Supersymmetric fermions on a wheel with six spokes

Spinless fermions may not occupy both ends of a bond, and the bonds are 1–2, 1–6, 1–7, 2–3, 2–7, 3–4, 3–7, 4–5, 4–7, 5–6, 5–7, 6–7. Pᵢ projects on the states with all neighbours of i empty, and H = Σᵢ λᵢ²Pᵢ + Σ λᵢλⱼ(Pᵢc†ᵢcⱼPⱼ + h.c.), the second sum over bonds. Find the lowest eigenvalue E₀, and the particle numbers N at which it occurs, for
  (a) λ = (3, 3, 3, 3, 3, 3, 1)
  (b) λ = (2, 2, 2, 2, 2, 2, 1)
  (c) λ = (1, 1, 1, 1, 1, 1, 1)

(a) Q = Σ λᵢcᵢPᵢ has Q² = 0 and QQ† + Q†Q = H. So H ≥ 0, and Q pairs every state of positive energy with one of the other parity. Counting configurations by N gives Witten's index 1 − 7 + 9 − 2 = 1, so E₀ = 0. With kets listing the occupied sites, created in ascending order, Q|i⟩ = λᵢ|∅⟩ and
  Q|13⟩ = −3|1⟩ + 3|3⟩; Q|14⟩ = −3|1⟩ + 3|4⟩; Q|15⟩ = −3|1⟩ + 3|5⟩; Q|24⟩ = −3|2⟩ + 3|4⟩; Q|25⟩ = −3|2⟩ + 3|5⟩; Q|26⟩ = −3|2⟩ + 3|6⟩; Q|35⟩ = −3|3⟩ + 3|5⟩; Q|36⟩ = −3|3⟩ + 3|6⟩; Q|46⟩ = −3|4⟩ + 3|6⟩
  Q|135⟩ = 3|13⟩ − 3|15⟩ + 3|35⟩; Q|246⟩ = 3|24⟩ − 3|26⟩ + 3|46⟩
On N = 1 to 3, Q has the ranks 1, 5, 2, whatever the λ, as rescaling each ket by the product of its λᵢ shows. A sector has as many zero-energy states as configurations, minus the ranks of Q into it and out of it. At N = 1 the number of zero-energy states is 7 − 1 − 5 = 1, namely −|1⟩ − |2⟩ − |3⟩ − |4⟩ − |5⟩ − |6⟩ + 18|7⟩. On that state Q gives the coefficients −3 − 3 − 3 − 3 − 3 − 3 + 18 on |∅⟩, and Q† gives 3 − 3 on |13⟩, 3 − 3 on |14⟩, 3 − 3 on |15⟩, 3 − 3 on |24⟩, 3 − 3 on |25⟩, 3 − 3 on |26⟩, 3 − 3 on |35⟩, 3 − 3 on |36⟩, 3 − 3 on |46⟩. All these sums vanish. At N = 2 the number of zero-energy states is 9 − 5 − 2 = 2, such as |14⟩ − |15⟩ − |24⟩ + 2|25⟩ − |26⟩ − |35⟩ + |36⟩. On that state Q gives the coefficients −3 + 3 on |1⟩, 3 − 6 + 3 on |2⟩, 3 − 3 on |3⟩, 3 − 3 on |4⟩, −3 + 6 − 3 on |5⟩, −3 + 3 on |6⟩, and Q† gives 3 − 3 on |135⟩, −3 + 3 on |246⟩. All these sums vanish. So E₀ = 0, and it occurs only at N = 1 and 2.

(b) Now
  Q|13⟩ = −2|1⟩ + 2|3⟩; Q|14⟩ = −2|1⟩ + 2|4⟩; Q|15⟩ = −2|1⟩ + 2|5⟩; Q|24⟩ = −2|2⟩ + 2|4⟩; Q|25⟩ = −2|2⟩ + 2|5⟩; Q|26⟩ = −2|2⟩ + 2|6⟩; Q|35⟩ = −2|3⟩ + 2|5⟩; Q|36⟩ = −2|3⟩ + 2|6⟩; Q|46⟩ = −2|4⟩ + 2|6⟩
  Q|135⟩ = 2|13⟩ − 2|15⟩ + 2|35⟩; Q|246⟩ = 2|24⟩ − 2|26⟩ + 2|46⟩
On N = 1 to 3, Q has the ranks 1, 5, 2. At N = 1 the number of zero-energy states is 7 − 1 − 5 = 1, namely −|1⟩ − |2⟩ − |3⟩ − |4⟩ − |5⟩ − |6⟩ + 12|7⟩. On that state Q gives the coefficients −2 − 2 − 2 − 2 − 2 − 2 + 12 on |∅⟩, and Q† gives 2 − 2 on |13⟩, 2 − 2 on |14⟩, 2 − 2 on |15⟩, 2 − 2 on |24⟩, 2 − 2 on |25⟩, 2 − 2 on |26⟩, 2 − 2 on |35⟩, 2 − 2 on |36⟩, 2 − 2 on |46⟩. All these sums vanish. At N = 2 the number of zero-energy states is 9 − 5 − 2 = 2, such as |14⟩ − |15⟩ − |24⟩ + 2|25⟩ − |26⟩ − |35⟩ + |36⟩. On that state Q gives the coefficients −2 + 2 on |1⟩, 2 − 4 + 2 on |2⟩, 2 − 2 on |3⟩, 2 − 2 on |4⟩, −2 + 4 − 2 on |5⟩, −2 + 2 on |6⟩, and Q† gives 2 − 2 on |135⟩, −2 + 2 on |246⟩. All these sums vanish. So E₀ = 0, and it occurs only at N = 1 and 2.

(c) Now
  Q|13⟩ = −|1⟩ + |3⟩; Q|14⟩ = −|1⟩ + |4⟩; Q|15⟩ = −|1⟩ + |5⟩; Q|24⟩ = −|2⟩ + |4⟩; Q|25⟩ = −|2⟩ + |5⟩; Q|26⟩ = −|2⟩ + |6⟩; Q|35⟩ = −|3⟩ + |5⟩; Q|36⟩ = −|3⟩ + |6⟩; Q|46⟩ = −|4⟩ + |6⟩
  Q|135⟩ = |13⟩ − |15⟩ + |35⟩; Q|246⟩ = |24⟩ − |26⟩ + |46⟩
On N = 1 to 3, Q has the ranks 1, 5, 2. At N = 1 the number of zero-energy states is 7 − 1 − 5 = 1, namely −|1⟩ − |2⟩ − |3⟩ − |4⟩ − |5⟩ − |6⟩ + 6|7⟩. On that state Q gives the coefficients −1 − 1 − 1 − 1 − 1 − 1 + 6 on |∅⟩, and Q† gives 1 − 1 on |13⟩, 1 − 1 on |14⟩, 1 − 1 on |15⟩, 1 − 1 on |24⟩, 1 − 1 on |25⟩, 1 − 1 on |26⟩, 1 − 1 on |35⟩, 1 − 1 on |36⟩, 1 − 1 on |46⟩. All these sums vanish. At N = 2 the number of zero-energy states is 9 − 5 − 2 = 2, such as |14⟩ − |15⟩ − |24⟩ + 2|25⟩ − |26⟩ − |35⟩ + |36⟩. On that state Q gives the coefficients −1 + 1 on |1⟩, 1 − 2 + 1 on |2⟩, 1 − 1 on |3⟩, 1 − 1 on |4⟩, −1 + 2 − 1 on |5⟩, −1 + 1 on |6⟩, and Q† gives 1 − 1 on |135⟩, −1 + 1 on |246⟩. All these sums vanish. So E₀ = 0, and it occurs only at N = 1 and 2.